Classical spins with Kitaev and single-ion terms on the triangular lattice, with J₁, K₁, J₃ and A

The infinite triangular lattice consists of the integer points (x, y), with metric R² = x² + xy + y². Each site has a classical unit vector S in three dimensions, and each pair of class 1 has the energy J₁ S·S′ + K₁ S_γS′_γ and each pair of class 3 has the energy J₃ S·S′. For the separation (x, y) from S to S′, n is the shortest integer vector along (x + y, −x, −y), and γ is the axis on which n vanishes. Each site adds A(S_x + S_y + S_z)².

class | R² | example | pairs per site
1 | 1 | (0,0) to (1,0) | 3
3 | 4 | (0,0) to (2,0) | 3

Bound the ground-state energy per site, E₀, for (J₁, K₁, J₃, A) = (−2, −3, 1, 3), (2, 2, 1, −1), (−1, 3, −2, 2) and (−1, 6, 1, −1).

Decimal bounds are rounded outwards (lower ones down, upper ones up). Gaps come from the printed bounds.

The Luttinger–Tisza method relaxes |S| = 1 on every site to ⟨|S|²⟩ = 1 on average. The energy is then a quadratic form in Fourier modes, so E₀ ≥ min λ(k), where λ is the lowest eigenvalue of Λ = ½ Σ M e^(ik·r), summed over the separations r, with M the matrix of a bond S·MS′ (and twice the single-ion matrix at r = 0). Here k·r = ux + vy. The nonzero upper entries are
Λ(x,x) = J₁(cos u + cos(u−v) + cos v) + K₁ cos(u−v) + J₃(cos 2u + cos(2u−2v) + cos 2v) + A
Λ(x,y) = Λ(x,z) = Λ(y,z) = A
Λ(y,y) = J₁(cos u + cos(u−v) + cos v) + K₁ cos v + J₃(cos 2u + cos(2u−2v) + cos 2v) + A
Λ(z,z) = J₁(cos u + cos(u−v) + cos v) + K₁ cos u + J₃(cos 2u + cos(2u−2v) + cos 2v) + A

Symmetric points of the zone, with some exact eigenvalues, are:
k₁ = (0°, 0°): 3J₁ + K₁ + 3J₃ (×2), 3J₁ + K₁ + 3J₃ + 3A
k₂ = (180°, 0°): 3J₃ − J₁ − K₁, and two more
k₃ = (−120°, 120°): (−3J₁ − K₁ − 3J₃)/2 (×2), (6A − 3J₁ − K₁ − 3J₃)/2

For (−2, −3, 1, 3), the largest singular value of M is 5 in class 1 and 1 in class 3, and the single-ion term is at least 0, so term by term E₀ ≥ −3·5 − 3·1 = −18.
In floating point, λ = −6, 3.3153, 3 at the symmetric points. The least found is −6.5940, at k = (52.8°, 0°). A grid of N steps along each reciprocal period misses at most B(2π/N)²/8, where B sums bounds on Λ's second derivatives in those phases. With B = 30, the grids N = 8, 64, 8192 (refined only where needed, in interval arithmetic) have the least λ = −6.5540, −6.5912, −6.5940, and so prove E₀ ≥ −8.9, −6.628, −6.5941, in 0.1 s. The eigenvector there is linearly polarized.
Noncoplanar spins, optimized in the 29-site cell with periods (1,1), (−14,15) (directions not listed), have energies per site, coupling by coupling, of (−4.9144, −2.4948, 1.1285, 0.0074) and E ≤ −6.2733. So −6.5941 ≤ E₀ ≤ −6.2733. Relative to the size of the upper bound, the gaps were 187% (terms) and 5.1% (Luttinger–Tisza).

For (2, 2, 1, −1), the largest singular value of M is 4 in class 1 and 1 in class 3, and the single-ion term is at least −3, so term by term E₀ ≥ −3·4 − 3·1 − 3 = −18.
Here λ = 8, −3.3723, −17/2 at the symmetric points. The least found is −17/2, at k₃. With B = 28, the grids N = 8, 64, 8192 have the least λ = −7.8949, −8.4916, −8.5000, and so prove E₀ ≥ −10.1, −8.526, −8.5001.
Nearly coplanar spins with periods (1,1), (−1,2), pointing along [−1,−1,−1] at (0,0); [430,1953,−2] at (1,0); [1157,−365,1590] at (0,1), have energies (−2.859346, −0.953115, −1.429673, −1.945365) and E ≤ −7.1874. So −8.5001 ≤ E₀ ≤ −7.1874. The gaps were 150% (terms) and 18% (Luttinger–Tisza).

For (−1, 3, −2, 2), the largest singular value of M is 2 in class 1 and 2 in class 3, and the single-ion term is at least 0, so term by term E₀ ≥ −3·2 − 3·2 = −12.
Here λ = −6, −8, 3 at the symmetric points. The least found is −8, at k₂. With B = 38, the grids N = 8, 64, 8192 each have the least λ = −8, and so prove E₀ ≥ −11.0, −8.046, −8.0001.
Collinear spins with periods (1,0), (−1,2), pointing along [−1,1,0] at (0,0); [1,−1,0] at (0,1), have energies (1, −3, −6, 0) and E = −8. So −8.0001 ≤ E₀ ≤ −8. The gaps were 50% (terms) and 0.0013% (Luttinger–Tisza, all from the grid and rounding).

For (−1, 6, 1, −1), the largest singular value of M is 5 in class 1 and 1 in class 3, and the single-ion term is at least −3, so term by term E₀ ≥ −3·5 − 3·1 − 3 = −21.
Here λ = 3, −4.1521, −6 at the symmetric points. The least found is −7.4963, at k = (163.1°, 81.5°). With B = 28, the grids N = 8, 64, 8192 have the least λ = −7.3723, −7.4873, −7.49627, and so prove E₀ ≥ −9.6, −7.522, −7.4963. The eigenvector there is linearly polarized.
Collinear spins with periods (1,1), (2,−2), pointing along [−967,−180,−180] at (0,0), (1,0); [967,180,180] at (0,1), (2,0), have energies (1, −5.61116, −1, −1.76112) and E ≤ −7.3722. So −7.4963 ≤ E₀ ≤ −7.3722. The gaps were 185% (terms) and 1.7% (Luttinger–Tisza).